The three lowest ³P° levels of He, with all forces screened at κ = 0.002

Two electrons move in continuous space around a fixed nucleus of charge 2. In atomic units,
H = p₁²/2 + p₂²/2 − 2exp(−0.002r₁)/r₁ − 2exp(−0.002r₂)/r₂ + exp(−0.002r₁₂)/r₁₂.
The ³P° sector has L = 1, odd parity and antisymmetry in the positions of 1 and 2. Its continuum starts at E∞, the screened 1s energy of He⁺. Enclose its lowest levels E₁ ≤ E₂ ≤ E₃, relative to the binding energies Bₖ = E∞ − Eₖ, taking the bound on E₄ from a homotopy.

Bounds and the final ranges are rounded outwards (lower ends down, upper ends up), but Ritz values along the path to the nearest. Gaps, shortfalls and margins come from the printed numbers, unless stated otherwise.

The start. Dropping exp(−0.002r₁₂)/r₁₂ leaves H(0), two electrons in −2exp(−0.002r)/r. Counting nodes in interval arithmetic gives −1.996002999 ≤ E∞ ≤ −1.996002997. Every other orbital lies above −0.50, and twice that exceeds E∞, so below E∞ one electron stays in 1s. Screening raises a level by between 0 and 0.004:
orbital | Coulomb | screened ≥ | Coulomb + 0.004
2p | −0.500000 | −0.496011 | −0.496000
3p | −0.222222 | −0.218248 | −0.218222
4p | −0.125000 | −0.121048 | −0.121000
5p | −0.080000 | −0.076073 | −0.076000
6p | −0.055556 | −0.051660 | −0.051556
7p | −0.040816 | −0.036960 | −0.036816
8p | −0.031250 | −0.027434 | −0.027250
9p | −0.024691 | −0.020924 | −0.020691
10p | −0.020000 | −0.016285 | −0.016000
11p | −0.016529 | −0.012869 | −0.012529
12p | −0.013889 | −0.010290 | −0.009889
Adding E∞, the lowest ³P° levels of H(0) are at least −2.49202 (1s2p), −2.21426 (1s3p), −2.11706 (1s4p), −2.07208 (1s5p), −2.04767 (1s6p), −2.03297 (1s7p), −2.02344 (1s8p), −2.01693 (1s9p), −2.01229 (1s10p), −2.00888 (1s11p) and −2.00630 (1s12p).

The homotopy. H(t) = H(0) + t exp(−0.002r₁₂)/r₁₂ increases with t, so a lower bound on a level holds for all later t. Each step picks a t at which level j is still under the known bound ρ on level j + 1, and bounds level j by Temple's inequality, Eⱼ ≥ ⟨H⟩ − σ²/(ρ − ⟨H⟩), for a function of 183 terms with variance σ². It starts from H(0)'s level 11, and rounds each bound down:
t | known | ⟨H(t)⟩ | σ² | new
0.185 | E₁₁ ≥ −2.0063 | −2.006362 | 5.84e-9 | E₁₀ ≥ −2.00646
0.355 | E₁₀ ≥ −2.00646 | −2.006606 | 2.16e-8 | E₉ ≥ −2.00676
0.515 | E₉ ≥ −2.00676 | −2.007005 | 4.80e-8 | E₈ ≥ −2.00721
0.67 | E₈ ≥ −2.00721 | −2.007531 | 8.85e-8 | E₇ ≥ −2.00781
0.82 | E₇ ≥ −2.00781 | −2.008245 | 1.50e-7 | E₆ ≥ −2.00859
0.97 | E₆ ≥ −2.00859 | −2.009114 | 2.41e-7 | E₅ ≥ −2.00958
1 | E₅ ≥ −2.00958 | −2.014614 | 4.63e-7 | E₄ ≥ −2.01471
So the index falls from 11 to 4, and that level's Ritz value at t = 1 is −2.01462.

The lowest Ritz values along the path, in the homotopy's space of 183 terms:
t | E₁ | E₂ | E₃ | E₄ | E₅
0 | −2.49201 | −2.21425 | −2.11705 | −2.07208 | −2.04766
0.25 | −2.38435 | −2.16525 | −2.08933 | −2.05437 | −2.03546
0.5 | −2.28675 | −2.12168 | −2.06489 | −2.03885 | −2.02480
0.75 | −2.20048 | −2.08383 | −2.04385 | −2.02558 | −2.01574
1 | −2.12718 | −2.05211 | −2.02637 | −2.01462 | −2.00831

Temple and Lehmann. Take the bound on E₄ as ρ = −2.01471. No level lies between E₃ and ρ, so (H − E₃)(H + 2.01471) ≥ 0. Any ψ with ⟨H⟩ < −2.01471 and variance σ² then gives E₃ ≥ ⟨H⟩ − σ²/(−2.01471 − ⟨H⟩). Temple's bound uses the third Rayleigh–Ritz function, and Lehmann's the function that maximizes the right-hand side, among
ψ = [w₂P(Ω) + w₁P(Ω − 2)] exp(−2r₁ − 0.19r₂) + [w₂P(Ω − 1) + w₁P(Ω − 2)] exp(−2r₁ − 0.43r₂) + [w₂P(Ω − 2) + w₁P(Ω − 3)] exp(−2.6r₁ − 1.1r₂) − (1 ↔ 2),
where wⱼ = xⱼ + iyⱼ, and each P(n) is any polynomial of degree n in r₁, r₂, r₁₂ (absent for n < 0). The table gives the Ritz upper bound, that function's variance, the two lower bounds, and the gap from Lehmann to Ritz.
Ω | terms | Ritz | σ² | Temple | Lehmann | gap/B₃ | seconds
1 | 5 | −2.02579 | 6.54e-4 | −2.085 | −2.040 | 0.47 | 0.2
2 | 17 | −2.02621 | 5.48e-4 | −2.074 | −2.0273 | 0.036 | 0.7
3 | 43 | −2.02635 | 1.63e-4 | −2.041 | −2.02655 | 0.0066 | 2
4 | 89 | −2.02636 | 1.36e-5 | −2.0276 | −2.02651 | 0.0049 | 3
5 | 161 | −2.0263709 | 9.85e-7 | −2.026456 | −2.026414 | 0.0014 | 6
At Ω = 2, by the unrounded values, Lehmann gives up about 0.0059 in ⟨H⟩ to cut σ² from 5.48e-4 to 3.90e-5. Interval arithmetic certifies −2.026414 ≤ E₃ ≤ −2.0263709, and the upper bound gives the scale B₃ ≈ 0.03037.

A certificate of 10 terms:
ψ = (1 − 0.0761r₂ + 0.0000703r₁r₂ − 0.0000703r₁r₁₂ + 0.0000788r₂³ − 0.00000578r₁r₂² + 0.00000578r₁r₂r₁₂) w₂ exp(−2r₁ − 0.19r₂) + (−1.01 − 0.159r₂ − 0.0104r₂²) w₂ exp(−2r₁ − 0.43r₂) − (1 ↔ 2)
has ⟨H⟩ ≈ −2.018720 and σ² ≈ 3.175e-5. Subtracting 3.175e-5/0.00401 gives E₃ ≥ −2.02664, which is 0.0089 B₃ short of the upper bound. Refitting without each term in turn, with unrounded coefficients, multiplies the shortfall by 3.8, 5.4, 1.0, 1.0, 16, 1.0, 1.0, 3.6, 3.7, 1.6.

Where the slack in E₃ is. By quadrature, each range of the larger distance holds these shares of the Ritz function's probability and variance:
max(r₁, r₂) | probability at Ω = 4 | σ² at Ω = 2 | σ² at Ω = 4
below 0.2 | < 0.1% | < 0.1% | < 0.1%
0.2 to 2 | 1.0% | 58.7% | 20.9%
2 to 20 | 30.0% | 38.5% | 76.0%
20 to 60 | 69.0% | 2.8% | 3.1%
above 60 | < 0.1% | < 0.1% | < 0.1%

Level 2. The lower bound on E₃, rounded down, now serves as ρ = −2.0265, with
ψ = [w₂P(Ω) + w₁P(Ω − 2)] exp(−2r₁ − 0.56r₂) + w₂P(Ω − 2) exp(−3r₁ − 3r₂) − (1 ↔ 2).
Ω | terms | Ritz | σ² | Temple | Lehmann | gap/B₂ | seconds
1 | 4 | −2.011 | 0.0155 | – | – | – | 0.06
2 | 12 | −2.044 | 0.00585 | −2.38 | −2.119 | 1.3 | 0.2
3 | 28 | −2.0508 | 0.00136 | −2.107 | −2.0592 | 0.15 | 0.5
4 | 55 | −2.0519 | 3.65e-4 | −2.067 | −2.0534 | 0.027 | 0.9
5 | 96 | −2.05208 | 6.15e-5 | −2.0545 | −2.05223 | 0.0027 | 2
6 | 154 | −2.052105 | 7.63e-6 | −2.05241 | −2.052121 | 2.9e-4 | 5
Up to Ω = 1 the Ritz value exceeds −2.0265, so no lower bound is given. So −2.052121 ≤ E₂ ≤ −2.052105, and the upper bound gives the scale B₂ ≈ 0.05610.

A certificate of 9 terms:
ψ = (1 − 0.34r₂ + 0.1r₁₂ + 0.088r₂² − 0.011r₁r₂ + 0.012r₁r₁₂ − 0.015r₁₂² − 0.013r₂³ + 0.00082r₂r₁₂²) w₂ exp(−2r₁ − 0.56r₂) − (1 ↔ 2)
has ⟨H⟩ ≈ −2.0515 and σ² ≈ 4.82e-4. Subtracting 4.82e-4/0.025 gives E₂ ≥ −2.071, which is 0.34 B₂ short of the upper bound. Refitted without each term in turn, the shortfall grows by factors of 2.7, 2.2, 1.8, 2.3, 1.1, 1.1, 1.5, 4.1, 1.2.

Uncertified moments of three trial functions for E₂, where a cusp is the mean logarithmic slope of ψ at contact:
function | Ritz, Ω = 2 | Lehmann, Ω = 2 | Ritz, Ω = 6
⟨r₁⟩ = ⟨r₂⟩ | 4.799 | 4.909 | 6.318
⟨r₁₂⟩ | 8.906 | 9.102 | 11.92
⟨1/r₁₂⟩ | 0.1581 | 0.1203 | 0.1160
cusp in r₁ (Kato's value: −2) | −2.002 | −2.000 | −2.000

Level 1. The lower bound on E₂, rounded down, now serves as ρ = −2.0522, with
ψ = [w₂P(Ω) + w₁P(Ω − 2)] exp(−2r₁ − 0.85r₂) + w₂P(Ω − 2) exp(−3r₁ − 3r₂) − (1 ↔ 2).
Ω | terms | Ritz | σ² | Temple | Lehmann | gap/B₁ | seconds
0 | 1 | −2.0875 | 0.0272 | −2.86 | −2.86 | 5.9 | 0.04
1 | 4 | −2.1195 | 0.00671 | −2.220 | −2.196 | 0.58 | 0.07
2 | 12 | −2.1264 | 0.00130 | −2.144 | −2.1306 | 0.032 | 0.3
3 | 28 | −2.12709 | 2.77e-4 | −2.1308 | −2.12781 | 0.0055 | 0.5
4 | 55 | −2.127169 | 3.11e-5 | −2.12759 | −2.12728 | 8.5e-4 | 1
5 | 96 | −2.127175 | 3.31e-6 | −2.127220 | −2.127189 | 1.1e-4 | 3
6 | 154 | −2.12717612 | 2.91e-7 | −2.1271801 | −2.1271775 | 1.1e-5 | 5
At Ω = 2, by the unrounded values, Lehmann gives up about 5.3e-4 in ⟨H⟩ to cut σ² from 0.00130 to 3.44e-4. So −2.1271775 ≤ E₁ ≤ −2.12717612, and the upper bound gives the scale B₁ ≈ 0.1312.

A certificate of 8 terms:
ψ = (1 + 0.2r₁₂ + 0.05r₂² − 0.057r₁r₂ + 0.057r₁r₁₂ − 0.032r₁₂² + 0.0093r₂³ + 0.002r₁₂³) w₂ exp(−2r₁ − 0.85r₂) − (1 ↔ 2)
has ⟨H⟩ ≈ −2.12694 and σ² ≈ 1.92e-4. Subtracting 1.92e-4/0.07474 gives E₁ ≥ −2.1296, which is 0.018 B₁ short of the upper bound. Refitted without each term in turn, the shortfall grows by factors of 32, 7.4, 2.5, 4.3, 4.3, 2.8, 2.1, 1.6.

What mattered for E₁. With the space at Ω = 5 restricted in one way at a time, the unrounded bounds lie this far from the unrounded Ritz value at Ω = 6, in units of B₁:
restriction | terms | Ritz above | Lehmann below
full space | 96 | 3.1e-6 | 9.5e-5
without exp(−3r₁ − 3r₂) | 76 | 1.0e-5 | 5.3e-4
no r₁₂ in P | 41 | 0.0061 | 0.10
even powers of r₁₂ in P | 60 | 4.1e-4 | 0.042
P linear in r₁₂ | 68 | 4.8e-5 | 0.0051
P quadratic in r₁₂ | 84 | 3.9e-6 | 2.8e-4
only the factor w₂ | 76 | 4.7e-6 | 1.9e-4

What the starting level buys:
start at t = 0 | steps in t | E₄ ≥ | margin over E₃'s upper bound, in B₃
E₄ ≥ −2.07208 | none | −2.07208 | too low
E₅ ≥ −2.04767 | 0.345 | −2.04855 | too low
E₆ ≥ −2.03297 | 0.3, 0.585 | −2.03475 | too low
E₇ ≥ −2.02344 | 0.265, 0.515, 0.755 | −2.02601 | 0.012
E₈ ≥ −2.01693 | 0.235, 0.46, 0.675, 0.88 | −2.02016 | 0.20
E₉ ≥ −2.01229 | 0.215, 0.415, 0.61, 0.795, 0.98 | −2.01604 | 0.34
E₁₀ ≥ −2.00888 | 0.195, 0.38, 0.555, 0.725, 0.895, 1 | −2.01478 | 0.38
E₁₁ ≥ −2.0063 | 0.185, 0.355, 0.515, 0.67, 0.82, 0.97, 1 | −2.01471 | 0.38

What follows. One unit of energy is about 27.211 eV, and the approximate values come from the lower ends. The last 2 columns show how far each lower bound falls short of the best upper one, divided by that level's scale.
k | Bₖ | ≈ Bₖ in eV | H(0) | Lehmann
1 | 0.13117312 to 0.13117451 | 3.57 | 2.8 | 1.1e-5
2 | 0.056102 to 0.056119 | 1.53 | 2.9 | 2.9e-4
3 | 0.0303679 to 0.0304111 | 0.826 | 3.0 | 0.0014
The fourth ³P° level is bound by at most 0.019.